Sums of squares for a spin-½ chain with XXX, XZ, ZX and Z terms

Each site n ∈ ℤ has a spin ½, with Pauli matrices Xₙ, Yₙ, Zₙ, and

H = Σₙ [XₙXₙ₊₁Xₙ₊₂ − 0.5 (XₙZₙ₊₁ + ZₙXₙ₊₁) + 1.5 Zₙ].

Bound the ground-state energy per site, e, by writing H as a constant plus squares.

Bounds are rounded outwards (lower ones down, upper ones up). Gaps come from the printed numbers.

Term by term, e ≥ −3.5. Anticommuting terms do better, with a term shared among its translates where that helps: (X₁X₂X₃ − 0.5X₁Z₂ + 1.5Z₁)² = 3.5 and (−0.25Z₁X₂ − 0.25Z₂X₃)² = 0.125, so e ≥ −√3.5 − √0.125 ≥ −2.225.

A square A†A has a nonnegative mean, and a Pauli string's lies in [−1, 1]. Write ≃ for equality once summed over translates.
A = 4 + 3Z₂ − 2Z₁X₂ + 2X₁X₂X₃ has A†A = 33 + 24Z₂ − 16Z₁X₂ + 16X₁X₂X₃ ≃ 33 + 24Z₁ − 16Z₁X₂ + 16X₁X₂X₃.
B = 4 + 3Z₁ − 2X₁Z₂ + 2X₁X₂X₃ has B†B = 33 + 24Z₁ − 16X₁Z₂ + 16X₁X₂X₃.
The summand of H is then ≃ 0.03125 A†A + 0.03125 B†B − 2.0625, so e ≥ −2.0625.

A better choice:
C = 4 + 3Z₃ − 2Z₂X₃ + X₁X₂X₃ + X₂X₃X₄ has C†C = 31 + 24Z₃ − 16Z₂X₃ + 2X₁X₄ + 8X₁X₂X₃ + 8X₂X₃X₄ ≃ 31 + 24Z₁ − 16Z₁X₂ + 2X₁X₄ + 16X₁X₂X₃.
D = 11 + 7Z₂ − X₁Z₂ − 5X₂Z₃ + 3X₁X₂X₃ + 3X₂X₃X₄ has D†D = 214 − 14X₁ + 154Z₂ − 22X₁Z₂ − 110X₂Z₃ + 18X₁X₄ + 66X₁X₂X₃ + 66X₂X₃X₄ ≃ 214 − 14X₁ + 154Z₁ − 132X₁Z₂ + 18X₁X₄ + 132X₁X₂X₃.
E = 1 − 2X₁ + 4X₄ − 3iY₄ has E†E = 30 − 4X₁ + 8X₄ + 24Z₄ − 16X₁X₄ ≃ 30 + 4X₁ + 24Z₁ − 16X₁X₄.
The summand of H is then ≃ 0.0312 C†C + 0.00379 D†D + 0.0069 E†E − 1.98526 + 0.02546 X₁ + 0.00194 Z₁ + 0.00028 X₁Z₂ − 0.0008 Z₁X₂ − 0.02022 X₁X₄ + 0.00052 X₁X₂X₃, so e ≥ −2.03448, after subtracting the sizes of the leftover strings.

Matrix-product states of bond dimension χ give e ≤ −1.929 (χ = 2), −1.94211 (χ = 4) and −1.94212 (χ = 8 to 32). From its unrounded means, the best has ⟨C†C⟩ = 0.804, ⟨D†D⟩ = 7.2 and ⟨E†E⟩ = 2.62. With their weights these contribute 0.0251 + 0.0273 + 0.0181 = 0.0705 to its excess of about 0.0924 over −2.03448, and the leftover strings the rest. The best product state found has −1.91421, which puts the correlation energy at about 0.02791. Gaps to −1.94212 below are fractions of that.

A semidefinite program finds the best squares built from all strings, of limited length, in a window of sites, with leftover terms of H bounded by their size:

most factors | most sites spanned | window | strings | e ≥ | gap | time
1 | 1 | 4 | 13 | −2.774 | 30× | 0.01 s
1 | 1 | 12 | 37 | −2.773 | 30× | 0.02 s
2 | 2 | 4 | 40 | −1.957 | 53% | 0.03 s
2 | 2 | 10 | 112 | −1.9457 | 13% | 0.3 s
2 | 3 | 6 | 100 | −1.9446 | 8.9% | 0.2 s
3 | 3 | 4 | 112 | −1.953 | 39% | 0.2 s
3 | 3 | 6 | 208 | −1.9443 | 7.8% | 2 s
2 | 3 | 10 | 184 | −1.94300 | 3.2% | 2 s

So −1.94300 ≤ e ≤ −1.94212. The lower bound comes from the row (2, 3, 10), by a separate certificate that is not printed. The row (2, 3, 6) falls from −1.9446 to −1.9454 when the squares may not use Yₙ anywhere, −1.9452 without Xₙ, −1.9449 without YₙXₙ₊₁, −1.9449 without XₙYₙ₊₁, −1.9449 without XₙXₙ₊₁, −1.9449 without XₙXₙ₊₂, −1.9447 without ZₙXₙ₊₁ and −1.9447 without XₙZₙ₊₁. Other strings, which it uses no more than these, were not tested.

uncertified mean | best row's optimum | trial state
XₙXₙ₊₁Xₙ₊₂ | −0.370 | −0.368
XₙZₙ₊₁ | 0.464 | 0.465
ZₙXₙ₊₁ | 0.464 | 0.465
Zₙ | −0.739 | −0.739
Xₙ | −0.647 | −0.651
XₙXₙ₊₃ | 0.441 | 0.439